Ground-state phase diagram of the Ising model on the rhombohedral lattice of chains

The infinite rhombohedral lattice of chains consists of the integer points (x, y, z) with x − y ≡ z mod 3, with metric R² = 10x² + 10xy + 10y² + z². Each site has a spin σ = ±1, and H = Σ J σᵢσⱼ, counting each pair once, with couplings labelled by symmetry class.

class | R² | example | pairs per site
1 | 9 | (0,0,0) to (0,0,3) | 1
2 | 11 | (0,0,0) to (1,0,1) | 3
3 | 14 | (0,0,0) to (0,1,2) | 3
6 | 35 | (0,0,0) to (0,1,5) | 3

Bound the ground-state energy per site, E₀, for all real J₁, J₂, J₃ and J₆.

With spatial averages C = ⟨σᵢσⱼ⟩, the energy per site is E = J₁C₁ + 3J₂C₂ + 3J₃C₃ + 3J₆C₆. An inequality that holds in every state of a small cluster can be averaged over all the cluster's symmetry images. That makes it a linear constraint on these moments in any configuration, periodic or not. Below, a, b, c, … are the values on a cluster's sites, in order, and brackets give the classes of their pairs.

On the triangle a (0,0,0), b (1,0,1), c (0,0,3) [ac in class 1; ab in 2; bc in 3], ⟨(b+c−a)²⟩ = 3 − 2C₁ − 2C₂ + 2C₃ ≥ 1, as the sum is odd, so L₁ = 1 − C₁ − C₂ + C₃ ≥ 0.
On the triangle a (1,0,−2), b (0,0,0), c (0,0,3) [bc in 1; ab in 3; ac in 6], (a−b+c)² ≥ 1 gives L₂ = 1 − C₁ − C₃ + C₆ ≥ 0.
On the sites of L₂, (a+b−c)² ≥ 1 gives L₃ = 1 − C₁ + C₃ − C₆ ≥ 0.
On the sites of L₁, (a+b−c)² ≥ 1 gives L₄ = 1 − C₁ + C₂ − C₃ ≥ 0.
On (0,0,0), (1,0,1), (0,1,2) [ab, bc in 2; ac in 3], (a−b+c)² ≥ 1 gives L₅ = 1 − 2C₂ + C₃ ≥ 0.
On the sites of L₅, (a+b+c)² ≥ 1 gives L₆ = 1 + 2C₂ + C₃ ≥ 0.
On the sites of L₁, (a−b+c)² ≥ 1 gives L₇ = 1 + C₁ − C₂ − C₃ ≥ 0.
On the sites of L₂, (b+c−a)² ≥ 1 gives L₈ = 1 + C₁ − C₃ − C₆ ≥ 0.
On the sites of L₂, (a+b+c)² ≥ 1 gives L₉ = 1 + C₁ + C₃ + C₆ ≥ 0.
On the sites of L₁, (a+b+c)² ≥ 1 gives L₁₀ = 1 + C₁ + C₂ + C₃ ≥ 0.
On (0,0,0), (1,0,1), (0,1,5) [ab in 2; bc in a further class 4, with R² = 26; ac in 6], (a−b+c)² ≥ 1 gives 1 − C₂ + C₆ − C₄ ≥ 0. On a (0,1,−1), b (0,0,0), c (1,0,1), d (0,1,2), e (0,0,3) [ad, be in 1; ab, bc, cd, de in 2; ac, bd, ce in 3; ae in 4], ⟨(a−b+c−d+e)²⟩ = 5 − 4C₁ − 8C₂ + 6C₃ + 2C₄ ≥ 1, so 2 − 2C₁ − 4C₂ + 3C₃ + C₄ ≥ 0. Adding these two cancels C₄ and leaves L₁₁ = 3 − 2C₁ − 5C₂ + 3C₃ + C₆ ≥ 0.
On (0,0,0), (1,0,1), (0,1,5) [ab in 2; bc in 4; ac in 6], (a+b−c)² ≥ 1 gives 1 + C₂ − C₆ − C₄ ≥ 0. On a (0,1,−1), b (0,0,0), c (1,0,1), d (0,1,2), e (0,0,3) [ad, be in 1; ab, bc, cd, de in 2; ac, bd, ce in 3; ae in 4], ⟨(a+b+c+d+e)²⟩ = 5 + 4C₁ + 8C₂ + 6C₃ + 2C₄ ≥ 1, so 2 + 2C₁ + 4C₂ + 3C₃ + C₄ ≥ 0. Adding these two cancels C₄ and leaves L₁₂ = 3 + 2C₁ + 5C₂ + 3C₃ − C₆ ≥ 0.

These enclose a polytope with 9 vertices. As E is linear, its least value at a vertex bounds E₀ from below.

vertex | k with Lₖ = 0 | C₁ | C₂ | C₃ | C₆ | E
I | 1, 2, 3, 4, 5, 7, 8, 11 | 1 | 1 | 1 | 1 | J₁ + 3J₂ + 3J₃ + 3J₆
II | 1, 2, 3, 4, 6 | 1 | −1/3 | −1/3 | −1/3 | J₁ − J₂ − J₃ − J₆
III | 5, 7, 8, 9, 10 | −1 | 1/3 | −1/3 | 1/3 | J₂ + J₆ − J₁ − J₃
IV | 2, 4, 6, 7, 8, 9, 10, 12 | −1 | −1 | 1 | −1 | 3J₃ − J₁ − 3J₂ − 3J₆
V | 1, 3, 5, 6, 9, 10, 11, 12 | 0 | 0 | −1 | 0 | −3J₃
VI | 3, 4, 6, 8, 12 | 1/5 | −3/5 | 1/5 | 1 | (J₁ − 9J₂ + 3J₃ + 15J₆)/5
VII | 3, 5, 8, 10, 12 | −3/5 | 1/5 | −3/5 | 1 | (3J₂ + 15J₆ − 3J₁ − 9J₃)/5
VIII | 1, 2, 6, 9, 11 | 3/5 | −1/5 | −3/5 | −1 | (3J₁ − 3J₂ − 9J₃ − 15J₆)/5
IX | 2, 5, 7, 9, 11 | −1/5 | 3/5 | 1/5 | −1 | (9J₂ + 3J₃ − J₁ − 15J₆)/5

Periodic structures realize these:
I: σ = +1 everywhere.
II: σ = −1 only where y ≡ 0 mod 2 (2-site cell).
III: σ = −1 only where x + z ≡ 0 mod 2 (2-site cell).
IV: σ = −1 only where z ≡ 0 mod 2 (2-site cell).
V: σ = −1 only where z ≡ 0, 1 mod 4 (4-site cell).
VI: σ = −1 only where z ≡ 0, 2 mod 5 (5-site cell).
VII: σ = −1 only where z ≡ 0, 1 mod 5 (5-site cell).
VIII: σ = −1 only where z ≡ 0, 1, 3, 4, 7 mod 10 (10-site cell).
IX: σ = −1 only where z ≡ 0, 1, 2, 3, 4 mod 10 (10-site cell).

As all 9 are realized, the bound is always exact. A realized vertex is a ground state wherever no adjacent vertex (in brackets) is lower, for example:
VII: 2J₁ + 3J₂ + 6J₃ ≥ 0 (I), J₂ + 2J₃ ≥ J₁ + 5J₆ (III), 12J₃ ≥ J₁ + 9J₂ + 15J₆ (IV), J₁ ≥ J₂ + 2J₃ + 5J₆ (V), J₁ + 3J₃ ≥ 3J₂ (VI).
VIII: J₁ + 9J₂ + 12J₃ + 15J₆ ≥ 0 (I), J₁ + 2J₃ + 5J₆ ≥ J₂ (II), 6J₃ ≥ 2J₁ + 3J₂ (IV), J₂ + 5J₆ ≥ J₁ + 2J₃ (V), 3J₂ + 3J₃ ≥ J₁ (IX).
IX: J₁ + J₂ + 2J₃ + 5J₆ ≥ 0 (I), 5J₆ ≥ J₁ + J₂ + 2J₃ (III), 3J₃ ≥ J₁ + 6J₂ (IV), J₁ + 15J₆ ≥ 9J₂ + 18J₃ (V), J₁ ≥ 3J₂ + 3J₃ (VIII).

The last table starts from the box in which each moment has its own range, and admits the Lₖ by cluster size. It counts the region's vertices and those that a structure realizes. The searches whose results were kept took 1 s.

inequalities | vertices | realized | relative volume
none | 16 | 2 | 9.38
up to 3 sites | 11 | 9 | 1.04
up to 5 sites | 9 | 9 | 1.00